Ground-state bootstrap of an anharmonic well in a magnetic field

A spinless particle of unit mass and charge moves in ℝ², with ħ = 1, in a uniform field B = 3 across the plane. H = ½(p − A)² + V, with A = ½B(−y, x) and
  V = x² − 0.5y² + y⁴ + 0.25x²y².
Bound the ground energy E₀ on both sides.

Bounds, including those on V and trial energies, are rounded outwards (lower ones down, upper ones up). Widths, growth factors and percentages come from the printed numbers, and keep two significant digits.

Expanded,
  H = 0.5p_x² + 0.5p_y² − 1.5xp_y + 1.5yp_x + 0.25x²y² + y⁴ + 2.125x² + 0.625y².
Means are averaged over the symmetries (x, y) → (−x, −y); y → −y with complex conjugation. The equations of motion are
  i[H, x] = p_x + 1.5y
  i[H, y] = p_y − 1.5x
  i[H, p_x] = 1.5p_y − 0.5xy² − 4.25x
  i[H, p_y] = −1.5p_x − 0.5x²y − 4y³ − 1.25y
and stationarity gives
  O = xy: ⟨xp_y⟩ + ⟨yp_x⟩ − 1.5⟨x²⟩ + 1.5⟨y²⟩ = 0
  O = xp_x: ⟨p_x²⟩ + 1.5⟨xp_y⟩ + 1.5⟨yp_x⟩ − 0.5⟨x²y²⟩ − 4.25⟨x²⟩ = 0
  O = yp_y: ⟨p_y²⟩ − 1.5⟨xp_y⟩ − 1.5⟨yp_x⟩ − 0.5⟨x²y²⟩ − 4⟨y⁴⟩ − 1.25⟨y²⟩ = 0
No operator lowers the ground energy, so ⟨O†[H, O]⟩ ≥ 0:
  O = x − iy: −⟨xp_y⟩ + ⟨yp_x⟩ + 1.5⟨x²⟩ + 1.5⟨y²⟩ + 1 ≥ 0
  O = p_x + ip_y: −1.5⟨p_x²⟩ − 1.5⟨p_y²⟩ − 0.5⟨x²yp_x⟩ + 0.5⟨xy²p_y⟩ − 4⟨y³p_x⟩ + 4.25⟨xp_y⟩ − 1.25⟨yp_x⟩ + 0.25⟨x²⟩ + 6.25⟨y²⟩ + 2.75 ≥ 0
  O = p_x − ip_y: 1.5⟨p_x²⟩ + 1.5⟨p_y²⟩ + 0.5⟨x²yp_x⟩ − 0.5⟨xy²p_y⟩ + 4⟨y³p_x⟩ − 4.25⟨xp_y⟩ + 1.25⟨yp_x⟩ + 0.25⟨x²⟩ + 6.25⟨y²⟩ + 2.75 ≥ 0
  O = p_x − ix: −⟨p_x²⟩ + 1.5⟨xp_y⟩ − 1.5⟨yp_x⟩ − 0.5⟨x²y²⟩ − 4.25⟨x²⟩ + 0.25⟨y²⟩ + 2.625 ≥ 0
  O = p_y − iy: −⟨p_y²⟩ + 1.5⟨xp_y⟩ − 1.5⟨yp_x⟩ − 0.5⟨x²y²⟩ − 4⟨y⁴⟩ + 0.25⟨x²⟩ + 4.75⟨y²⟩ + 1.125 ≥ 0
Products of x and p are Weyl-ordered.

The lowest Landau level and V ≥ −0.063, which a sum of squares proves, give E₀ ≥ 1.437. With mixed moments, H equals 1.68 + 0.25x²y² + Σ v†Gv, where the positive pivots of G's Gaussian elimination show that it is a sum of squares:
  v = (y², 1), G = [1, −0.3925; −0.3925, 0.167], pivots ≈ 1.0, 0.013
    v†Gv = y⁴ − 0.785y² + 0.167
  v = (p_y, ip_x, iy, x), G = [0.5, −0.405, −0.827, −0.75; −0.405, 0.5, 0.75, 1.02; −0.827, 0.75, 1.41, 1.43; −0.75, 1.02, 1.43, 2.125], pivots ≈ 0.50, 0.17, 0.0048, 0.0089
    v†Gv = 0.5p_x² + 0.5p_y² − 1.5xp_y + 1.5yp_x + 2.125x² + 1.41y² − 1.847
So E₀ ≥ 1.68.

By themselves, squares O†O with O above weight 2 add nothing, since their leading terms can't cancel. They count in the rows that impose both ⟨O†O⟩ ≥ 0 and ⟨O†[H, O]⟩ ≥ 0. The weights are 1 for x and y and 2 for each momentum. The table has the least and greatest ⟨H⟩ that the constraints allow, for all O up to a weight, from exactly checked semidefinite duals. The width between them is relative to E₀ − min V ≈ 1.94.

constraints | free moments | lower | upper | width | seconds
squares only | 9 | 1.69 | none | — | 0.04
both, weight 2 | 7 | 1.69 | 2.14 | 0.23 | 0.09
both, weight 3 | 15 | 1.8787 | 1.8885 | 0.0051 | 0.1
both, weight 4 | 24 | 1.88007301 | 1.8800749 | 9.7×10⁻⁷ | 0.4

A trial state with 46 oscillator states a mode gives E₀ ≤ 1.88007366. With constraints left out at weight 3, each bound's distance from the opposite end of the best interval, [1.88007301, 1.88007366], grows by the factor in brackets:

restriction | lower | upper
momenta appear in no product | 1.8756 (×3.3) | 2.11 (×27)
no O above weight 2 mixes variables | 1.8734 (×4.9) | 1.900 (×2.4)
⟨O†[H, O]⟩ ≥ 0 only to weight 2, stationarity kept | 1.69 (×140) | 2.14 (×31)
⟨O†O⟩ only to weight 2 | 1.835 (×33) | 2.13 (×30)

With ⟨H⟩ at most the trial state's energy, the constraints bound other means, beside uncertified values.

mean of | certified at weight 3 | an optimum with squares only
L = xp_y − yp_x | [0.0022, 0.0075] | 0.085
x² + y² | [0.4871, 0.4910] | 0.60
x² − y² | [−0.0235, −0.0180] | −0.18
(x² + y²)² | [0.4592, 0.4692] | not fixed

The trial states (x + iy)ᵐ exp(−(x² + y²)/4v) have energies
  m = 0: 0.25/v + 2.75v + 3.25v² ≤ 1.889 at v = 0.24
  m = 1: 0.5/v − 1.5 + 5.5v + 9.75v² ≤ 2.455 at v = 0.22
At B = 0, weight 3 and a trial state put the ground energy in [1.2461, 1.2496], so the diamagnetic shift is in [0.63047, 0.63398]. Keeping the zero-field state adds B²⟨x² + y²⟩/8 ≈ 0.743, which is 17% above the shift's upper bound. In other fields, at weight 3:

B | E₀ | ⟨xp_y − yp_x⟩
1.5 | [1.423, 1.439] | [0.0005, 0.0086]
4.5 | [2.4818, 2.4905] | [0.006, 0.043]
6 | [3.1535, 3.1624] | [0.019, 0.091]